Bounds on the spin states of two spin-3/2 ions joined by a ligand at 95°

The cluster has eight orbitals and 10 electrons, with model parameters in eV:
- ions A and B: orbitals d₁, d₂ and d₃ at ε = −5.6; U = 4, J = 0.6
- ligand L: orbitals x and y at ε = −6; U = 3, J = 0.6
Each atom has Σ εᵢnᵢ + U Σ nᵢ↑nᵢ↓, plus Kanamori's (U − 5J/2)nᵢnⱼ − 2J Sᵢ·Sⱼ + J(c†ᵢ↑c†ᵢ↓cⱼ↓cⱼ↑ + h.c.) for each pair of its orbitals. The hopping −t Σσ (c†ᵢσ cⱼσ + h.c.) has t = 1.11 for A(d₁)–L(x); t = −1.11 for B(d₁)–L(x); t = 1.01 for A(d₁)–L(y) and B(d₁)–L(y).

E(S) is this finite model's lowest energy with total spin S, measured from −32.4 eV, the rounded minimum without hopping. Which spin is lowest, and how much of the Hilbert space does a proof need?

Bounds are rounded outwards (lower ones down, upper ones up, after a tiny safety margin that can shift even round values). Differences and percentages come from the printed numbers, and those marked ≤ are rounded up.

Write n(s) for an atom with n electrons and spin s. The atomic multiplets used below are
- A and B: 2(1) at −9; 2(0) at −7.8; 3(3/2) at −10.2; 3(1/2) at −8.4; 4(1) at −6.2; 4(0) at −5
- L: 2(1) at −10.8; 2(0) at −9.6 and −8.4; 3(1/2) at −12; 4(0) at −12

Sort the states of spin S into classes by the multiplet on each atom, merging classes that differ by a symmetry of the bond pattern. If a state's parts have lengths xₖ, then ⟨H⟩ ≥ Σ fₖxₖ² − 2Σ τₖₗxₖxₗ, where fₖ is class k's atomic energy and τₖₗ, for l < k, is the norm of the hopping between two classes. So this comparison matrix's lowest eigenvalue bounds E(S) from below. H also conserves the parity of the electron count in each of {A(d₁), L(x), L(y), B(d₁)}, A(d₂), A(d₃), B(d₂) and B(d₃), so each parity sector can have its own matrix, and E(S) is at least the least of their bounds. Numerically a lowest state lies in (even, odd, odd, odd, odd) for S = 0 and 3. There the matrix has 13 classes for S = 0 and three classes for S = 3.

class | A L B | f | τ to earlier rows, S = 0 | τ to earlier rows, S = 3 | x² at the bound, S = 3 | true weight
1 | 3(3/2) 4(0) 3(3/2) | 0 | – | – | 0.815 | 0.815
2 | 3(1/2) 4(0) 3(1/2) | 3.6 | – | no such state | – | –
3 | 4(1) 3(1/2) 3(3/2) | 4 | 2.12 to 1 | 2.12 to 1 | 0.177 | 0.177
4 | 4(1) 4(0) 2(1) | 5.2 | 1.73 to 3 | no such state | – | –
5 | 4(1) 3(1/2) 3(1/2) | 5.8 | 2.12 to 2, 1.23 to 4 | no such state | – | –
6 | 4(0) 3(1/2) 3(1/2) | 7 | 2.12 to 2 | no such state | – | –
7 | 4(0) 4(0) 2(0) | 7.6 | 2.12 to 6 | no such state | – | –
8 | 4(1) 2(1) 4(1) | 9.2 | 1.23 to 3, 1.73 to 5 | 2.12 to 3 | 0.008 | 0.008
9 | 4(1) 2(0) 4(1) | 10.4 | 1.73 to 3, 1.23 to 5 | no such state | – | –
10 | 4(1) 2(1) 4(0) | 10.4 | 1.50 to 5, 1.50 to 6 | no such state | – | –
11 | 4(1) 2(0) 4(1) | 11.6 | 1.73 to 3, 1.23 to 5 | no such state | – | –
12 | 4(0) 2(0) 4(0) | 12.8 | 2.12 to 6 | no such state | – | –
13 | 4(0) 2(0) 4(0) | 14 | 2.12 to 6 | no such state | – | –

With their entries unrounded, the matrices' lowest eigenvalues are at least −1.15981 and −0.99035. Next, keep all states below a cut in f. Alone they give an upper bound. Keeping their coupling to the rest, whose own block is replaced by floors from its comparison matrix, gives a lower bound. For S = 3 the cuts keep 1, 1, 13, 22 and 28 of 28 states. The last row is a verified diagonalization, and the others took 21 s in all.

method | E(0) | E(1) | E(2) | E(3)
classes by charge alone | ≥ −2.1252 | ≥ −2.1254 | ≥ −1.6964 | ≥ −1.0234
classes by multiplet | ≥ −1.2989 | ≥ −2.4539 | ≥ −1.9877 | ≥ −1.0234
classes by multiplet and parity | ≥ −1.1599 | ≥ −1.6076 | ≥ −1.5183 | ≥ −0.9904
cut at 1 eV | [−1.160, 0.001] | [−1.608, 0.001] | [−1.519, 0.001] | [−0.991, 0.001]
cut at 3 eV | [−1.160, 0.001] | [−1.608, 0.001] | [−1.519, 0.001] | [−0.991, 0.001]
cut at 6 eV | [−1.120, −0.917] | [−1.137, −0.916] | [−0.9879, −0.9166] | [−0.9898, −0.9162]
cut at 10 eV | [−0.9861, −0.9418] | [−0.9867, −0.9502] | [−0.9879, −0.9664] | [−0.9898, −0.9897]
cut at 16 eV | [−0.9861, −0.9860] | [−0.9867, −0.9866] | [−0.9879, −0.9878] | [−0.9898, −0.9897]
all states | [−0.98604, −0.98603] | [−0.98665, −0.98664] | [−0.98788, −0.98787] | [−0.98972, −0.98971]

For S = 3 the multiplet bound in the sector shown misses the last row's upper end by 0.00064 eV, or 0.065% of |E(3)|, which measures the gain from hopping. Making the true state's couplings between classes all negative changes nothing, so the slack comes from its parts not attaining the norms and floors. Finer classes needn't help: for S = 1 and 2, splitting the charge classes by multiplet lowers the bound. The ground state is a septet, and the quintet is 1.83 to 1.85 meV higher. Given its upper bound, the rows down to the cut at 10 eV already exclude the other spins shown. Comparing the bounds by multiplet and parity with each other would wrongly favour S = 1. Successive intervals from S = 0 are in the ratio 1 : 2.02 : 3.02, where a Heisenberg coupling gives 1 : 2 : 3 and pure double exchange gives equal ones.

With every hopping scaled, the bound by multiplet and parity and a numerical eigenvector give these brackets.

factor | E(0) | E(1) | E(2) | E(3) | width/|E(3)|
0.25 | [−0.07056, −0.06966] | [−0.0722, −0.0696] | [−0.0723, −0.0696] | [−0.06970, −0.06969] | ≤0.02%
0.5 | [−0.285, −0.270] | [−0.312, −0.270] | [−0.312, −0.270] | [−0.27120, −0.27113] | 0.026%
1.5 | [−2.654, −1.980] | [−4.825, −1.982] | [−3.536, −1.985] | [−1.9924, −1.9904] | 0.10%
2 | [−5.403, −3.141] | [−8.673, −3.143] | [−5.880, −3.148] | [−3.1599, −3.1563] | 0.11%